The fourth heavy-hole miniband of a Ge/SiGe superlattice with ten layers in 27 nm

At zero in-plane momentum, a heavy hole's envelope u(z) has H = −(d/dz) p (d/dz) + V, with p = (38.1/m) meV nm² for a relative mass m. These model layers repeat without end:

layer | material | d (nm) | V (meV) | m
1 | Si0.3Ge0.7 | 1.2 | 210 | 0.22
2 | Ge | 5 | 0 | 0.2
3 | Si0.3Ge0.7 | 0.8 | 210 | 0.22
4 | Ge | 4 | 0 | 0.2
5 | Si0.3Ge0.7 | 1.5 | 210 | 0.22
6 | Ge | 3.5 | 0 | 0.2
7 | Si0.3Ge0.7 | 0.8 | 210 | 0.22
8 | Ge | 5 | 0 | 0.2
9 | Si0.3Ge0.7 | 1.2 | 210 | 0.22
10 | Ge | 4 | 0 | 0.2

Enclose miniband 4 for all Bloch vectors, in meV.

All bounds are rounded outwards (lower ones down, upper ones up). Widths, gaps and percentages come from the printed bounds.

A free (Neumann) cut lets u jump, so it can only lower the levels. A hard (Dirichlet) one forces u = 0, and can only raise them. Neither leaves any dependence on the Bloch vector. Cutting all ten interfaces leaves boxes with levels V + p(jπ/d)², from j = 0 if free and j = 1 if hard. Here p ≈ 173.2, 190.5, 173.2, 190.5, 173.2, 190.5, 173.2, 190.5, 173.2, 190.5 and pπ²/d² ≈ 1187, 75.21, 2671, 117.5, 759.7, 153.5, 2671, 75.21, 1187, 117.5. Rounded outwards, the free levels start 0, 0, 0, 0, 0 and the hard ones 76, 76, 118, 118, 154.

Cutting through the middles of layers 1, 3, 5, 7 and 9 leaves five wells.

between layers | lowest free levels ≥ | lowest hard levels ≤
1 and 3 | 24.0, 108.9 | 52.4, 209.7
3 and 5 | 32.8, 148.7 | 72.6, 290.0
5 and 7 | 38.0 | 89.2
7 and 9 | 24.0, 108.9 | 52.4, 209.7
9 and 1 | 34.8, 149.7 | 70.8, 283.2

Sorted, these put miniband 4 in [34.8, 72.6] and miniband 5 above 38.0, which doesn't separate them.

Each level is certified by a count. A layer's solution with end values u and w gives ⟨H − E⟩ = a(u² + w²) − 2buw, where q = √(|E − V|/p), a = pq cot qd and b = pq/sin qd (hyperbolic if E < V). Adding these forms gives an exact Schur complement, a cyclic matrix in which neighbouring interfaces couple by −b (the last by +b if u is antiperiodic). So the levels below E number Σ ⌊qd/π⌋, over layers with E > V, plus that matrix's negative pivots (Wittrick–Williams).

By Floquet theory the bottom of miniband 4 is the fourth antiperiodic level. At E = 52.6, with p and q unrounded in the later columns:

layer | E − V | q | qd | a | b
1 | −157.4 | 0.9533 | 1.144 | 202.39 | 117.06
2 | 52.6 | 0.5255 | 2.627 | −177.18 | 203.50
3 | −157.4 | 0.9533 | 0.763 | 256.91 | 196.83
4 | 52.6 | 0.5255 | 2.102 | −58.80 | 116.09
5 | −157.4 | 0.9533 | 1.430 | 185.16 | 83.82
6 | 52.6 | 0.5255 | 1.839 | −27.52 | 103.82
7 | −157.4 | 0.9533 | 0.763 | 256.91 | 196.83
8 | 52.6 | 0.5255 | 2.627 | −177.18 | 203.50
9 | −157.4 | 0.9533 | 1.144 | 202.39 | 117.06
10 | 52.6 | 0.5255 | 2.102 | −58.80 | 116.09

From the interface before layer 1, the diagonal is 143.59, 25.21, 79.73, 198.11, 126.36, 157.64, 229.39, 79.73, 25.21, 143.59 and the corner entry 116.09. These rounded entries have pivots 144, −70.2, 669, 140, 30.3, −74.5, 374, −23.9, 1761, 2.2, of the same signs as the exact ones, so the count is 0 + 3 = 3 and the bottom is above 52.6.

The top of miniband 4 is the fourth periodic level. At E = 58.6:

layer | E − V | q | qd | a | b
1 | −151.4 | 0.9350 | 1.122 | 200.34 | 117.96
2 | 58.6 | 0.5546 | 2.773 | −273.66 | 293.35
3 | −151.4 | 0.9350 | 0.748 | 255.42 | 197.53
4 | 58.6 | 0.5546 | 2.219 | −79.94 | 132.49
5 | −151.4 | 0.9350 | 1.403 | 182.78 | 84.79
6 | 58.6 | 0.5546 | 1.941 | −41.03 | 113.34
7 | −151.4 | 0.9350 | 0.748 | 255.42 | 197.53
8 | 58.6 | 0.5546 | 2.773 | −273.66 | 293.35
9 | −151.4 | 0.9350 | 1.122 | 200.34 | 117.96
10 | 58.6 | 0.5546 | 2.219 | −79.94 | 132.49

From the interface before layer 1, the diagonal is 120.40, −73.32, −18.24, 175.48, 102.84, 141.75, 214.39, −18.24, −73.32, 120.40 and the corner entry −132.49. These rounded entries have pivots 120, −189, 437, 86.3, −101, 213, 154, −271, 244, −1.7, of the same signs as the exact ones, so the count is 0 + 4 = 4 and the top is below 58.6.

Bisecting on the same count gives the levels for each choice of cut:

cut at | bottom ≥ | top ≤ | excess over the last row's width | time
every interface | 0 | 118 | 1910% | –
every barrier | 34.8 | 72.6 | 544% | 0.9 s
middle of layer 1 only | 50.24 | 59.35 | 55% | 0.2 s on average
middle of layer 2 only | 52.6 | 65.7 | 123% | –
middle of layer 3 only | 50.79 | 58.73 | 35% | –
middle of layer 4 only | 49.4 | 63.8 | 145% | –
middle of layer 5 only | 52.56 | 62.08 | 62% | –
middle of layer 6 only | 52.44 | 58.65 | 5.8% | –
middle of layer 7 only | 50.03 | 59.17 | 56% | –
middle of layer 8 only | 50.0 | 61.8 | 101% | –
middle of layer 9 only | 52.41 | 61.63 | 57% | –
middle of layer 10 only | 50.5 | 65.7 | 159% | –
no cut | 52.67 | 58.54 | – | 0.1 s

The free cut in layer 7 loses about 2.6 at the bottom. Adding γu² just after it and subtracting γu² just before it changes nothing in the uncut crystal, but makes the bound 51.98 at γ = −72, 52.67 at γ = −140 and 51.92 at γ = −290 meV nm. These γ are chosen from the uncut crystal's edge state, as about half, once and twice its p(du/dz)/u ≈ −143 there.

With no cut, the bottom is also at most 52.68 and the top at least 58.53, so the width lies in [5.85, 5.87]. Miniband 3 ends in [49.43, 49.44], so the gap below lies in [3.23, 3.25]. Miniband 5 starts in [66.03, 66.04], so the gap above lies in [7.49, 7.51].